Casimir bounds for Cu₉ as a 3×3 grid

All 9 sites are Cu²⁺ (s = 1/2). H = Σ J Sᵢ·Sⱼ over 12 bonds (model values, cm⁻¹):
J = 20 on 1–2, 1–4, 2–3, 2–5, 3–6, 4–5, 4–7, 5–6, 5–8, 6–9, 7–8, 8–9
Bound E₀, the lowest of its 512 energies, by splitting H into solvable pieces.

Bounds are rounded outwards (lower ones down, upper ones up). Gaps, the slack and its shares come from the printed numbers.

If H is a sum of pieces, E₀ is at least the sum of their lowest eigenvalues. S(A) sums the spins on the sites A, so S(A)² = Σ s(s+1) + 2Σ Sᵢ·Sⱼ. Two such spins of sizes a and b, coupled to c (written a ⊗ b → c), have S(A)·S(B) = [c(c+1) − a(a+1) − b(b+1)]/2. Images are under the 8 symmetries generated by (2 4)(3 7)(6 8) and (1 3)(4 6)(7 9).

Minimizing each bond, E₀ ≥ −12×20×(1/2)×(1/2 + 1) = −180. That would need S₅·S(2,4,6,8) = −4×0.75 = −3, below its minimum −1.5.

A star is a site with some of its neighbours. A linear program shares the couplings among stars:
  20 S₂·S(1,3,5) ≥ −20×(1/2)×(3/2 + 1) = −25; likewise S₄·S(1,5,7), S₆·S(3,5,9) and S₈·S(5,7,9)
So E₀ ≥ −4×25 = −100. Bicliques such as S(1,5)·S(2,4) gain nothing.

Any state's mean energy bounds E₀ from above. A collinear state with 2, 4, 6, 8 down satisfies every bond and gives −12×5 = −60. In a coupled state Sᵢ acts as gᵢS(A) (projection theorem), with g = 1 at first. Joining A to B adds the energy K times the product S(A)·S(B), where K = Σ J gᵢgⱼ over the bonds between them:
  Align S(1,3,5) to 3/2: g = 1/3.
  Align S(4,8) to 1: g = 1/2.
  S(1,3,5) with S₂, 3/2 ⊗ 1/2 → 1: product (2 − 3.75 − 0.75)/2 = −1.25, K = 3×20×(1/3) = 20, energy −25; g scales by (3.75 − 1.25)/2 = 5/4 and −1/4.
  S(1,2,3,5) with S₉, 1 ⊗ 1/2 → 3/2: product (3.75 − 2 − 0.75)/2 = 0.5, K = 0, energy 0; g scales by (2 + 0.5)/3.75 = 2/3 and 1/3.
  S(1,2,3,5,9) with S₆, 3/2 ⊗ 1/2 → 1: product (2 − 3.75 − 0.75)/2 = −1.25, K = 2×20×(5/18) + 20×(1/3) = 160/9, energy −200/9; g scales by (3.75 − 1.25)/2 = 5/4 and −1/4.
  S(1,2,3,5,6,9) with S₇, 1 ⊗ 1/2 → 3/2: product (3.75 − 2 − 0.75)/2 = 0.5, K = 0, energy 0; g scales by (2 + 0.5)/3.75 = 2/3 and 1/3.
  S(1,2,3,5,6,7,9) with S(4,8), 3/2 ⊗ 1 → 1/2: product (0.75 − 3.75 − 2)/2 = −2.5, K = 3×20×(25/108)×(1/2) + 2×20×(1/3)×(1/2) + 20×(5/18)×(1/2) = 295/18, energy −1475/36.
So E₀ ≤ −25 − 200/9 − 1475/36 = −3175/36, with S = 1/2.

method | certified E₀ | relative gap to −94.986
12 bonds | ≥ −180.000 | 90%
+ 31 stars | ≥ −100.000 | 5.3%
+ 4 bicliques | ≥ −100.000 | 5.3%
+ mixtures of S(A)², S(B)², S(A)·S(B) (0.4 s) | ≥ −100.000 | 5.3%
SDP, ⟨O†O⟩ ≥ 0 for O linear in the spins (8 moments, <0.1 s) | ≥ −180.001 | 90%
SDP, O quadratic (67 moments, 0.1 s) | ≥ −95.517 | 0.56%
collinear | ≤ −60.000 | 37%
coupled | ≤ −88.194 | 7.2%
diagonalization (blocks ≤ 48, <0.1 s) | −94.987 to −94.986 | 0

Uncertified ⟨Sᵢ·Sⱼ⟩, averaged over images, in the ground state (coupled state in brackets): −0.422 (−0.383) on 1–2, −0.344 (−0.336) on 2–5. The last split's slack, −94.986 + 100 = 5.014, divides among its pieces by how far their means in that state (from unrounded correlations) exceed their minima:
piece | mean | minimum | share with images
20 S₂·S(1,3,5) | −23.747 | −25 | 100%

Diagonalization finds S = 1/2 for the ground state. It puts other total spins, led by 3/2, above −75.174, so at least 19.812 cm⁻¹ higher.